Testing a local energy with a kink for a quadratic-plus-quartic potential on the line

(a) A particle on the line has H = −d²/dx² + V with V = x⁴ − x²/2 (ħ²/2m = 1). E₀ is its lowest energy. It is claimed that ξ = exp(3|x|/2 − 5x²/3 + |x|³/3) has Hξ/ξ ≥ C = 53/50 for x ≠ 0, and hence that E₀ ≥ C. Check the argument and its conclusion.
(b) As in (a), with V = 2x⁴ − x²/2, ξ = exp(3|x|/2 − 19x²/10 + |x|³/3) and C = 31/20.

Bounds are rounded outwards (lower ones down, upper ones up). Gaps and percentages come from the rounded numbers as printed.

(a) The ground state has no node, so work among even states. By symmetry all formulas are written for x > 0.

With W = −ξ′/ξ = −x² + 10x/3 − 3/2 and U = V + W′ − W²,
  W′ = 10/3 − 2x and W² = x⁴ − 20x³/3 + 127x²/9 − 10x + 9/4
  U = 20x³/3 − 263x²/18 + 8x + 13/12
  U − 53/50 = 20x³/3 − 263x²/18 + 8x + 7/300 = (20/3)x(x − 11/10)² + (1/18)(x − 3/5)² + 1/300 ≥ 0
so the premise is right. But W jumps from 3/2 to −3/2 at the origin, which adds −3δ(x) to U. The argument proves only H + 3δ(x) ≥ 53/50.

The state ψ = e^(−ax²/2) has ⟨xⁿ⁺²⟩/⟨xⁿ⟩ = (n + 1)/(2a), and kinetic energy a/2. So ⟨H⟩ = a/2 + 3/(4a²) − 1/(4a), which has a minimum near a = 1.33, and a = 3/2 gives E₀ ≤ 3/4 + 1/3 − 1/6 = 11/12 < 0.917. That is less than C, so the conclusion is false.

A valid lower bound. For real W(x), integrating ‖ψ′ + Wψ‖² by parts gives H = A†A + U, with A = d/dx + W and U = V + W′ − W² (W(0) = 0 leaves no boundary term). As A†A ≥ 0, E₀ ≥ inf U, and a number lies under U if the difference can be written with no negative term. With W = bx² + ax, U = (1 − b²)x⁴ − 2abx³ − (a² + 1/2)x² + 2bx + a, and inf U is largest near a = 0.735 and b = 0.417. For W = 7x²/16 + 3x/4,
  W′ = 7x/8 + 3/4 and W² = 49x⁴/256 + 21x³/32 + 9x²/16
  U = 207x⁴/256 − 21x³/32 − 17x²/16 + 7x/8 + 3/4
  U − 545/768 = (x − 1)²(207x²/256 + 367x/384 + 31/768) + x³/192 ≥ 0
so E₀ ≥ 545/768 > 0.709.

So 0.709 ≤ E₀ ≤ 0.917, a gap of 22% of the zero-point energy (0.933). Numerically (uncertified) E₀ ≈ 0.8700. On the same scale the lower bound misses it by 17%, and the upper by 5.0%. C = 1.06 lies above the numerical E₀ by 20% of that scale.

(b) With W = −ξ′/ξ = −x² + 19x/5 − 3/2 and U = V + W′ − W²,
  W′ = 19/5 − 2x and W² = x⁴ − 38x³/5 + 436x²/25 − 57x/5 + 9/4
  U = x⁴ + 38x³/5 − 897x²/50 + 47x/5 + 31/20
  U − 31/20 = x⁴ + 38x³/5 − 897x²/50 + 47x/5 = x(x − 1)²(x + 5591/600) + (169/600)x(x − 7/13)² ≥ 0
so the premise is right. But W jumps from 3/2 to −3/2 at the origin, which adds −3δ(x) to U. The argument proves only H + 3δ(x) ≥ 31/20.

The state ψ = e^(−ax²/2) has ⟨xⁿ⁺²⟩/⟨xⁿ⟩ = (n + 1)/(2a), and kinetic energy a/2. So ⟨H⟩ = a/2 + 3/(2a²) − 1/(4a), which has a minimum near a = 1.73, and a = 2 gives E₀ ≤ 1 + 3/8 − 1/8 = 5/4 = 1.25. That is less than C, so the conclusion is false.

A valid lower bound. With W = bx² + ax, U = (2 − b²)x⁴ − 2abx³ − (a² + 1/2)x² + 2bx + a, and inf U is largest near a = 1.03 and b = 0.554. For W = x²/2 + x,
  W′ = x + 1 and W² = x⁴/4 + x³ + x²
  U = 7x⁴/4 − x³ − 3x²/2 + x + 1
  U − 1 = 7x⁴/4 − x³ − 3x²/2 + x = x(x − 2/3)²(7x/4 + 1/3) + x(x − 11/12)² + 5x/432 ≥ 0
so E₀ ≥ 1.

So 1.000 ≤ E₀ ≤ 1.250, a gap of 20% of the zero-point energy (1.22). Numerically (uncertified) E₀ ≈ 1.1878. On the same scale the lower bound misses it by 15%, and the upper by 5.1%. C = 1.55 lies above the numerical E₀ by 30% of that scale.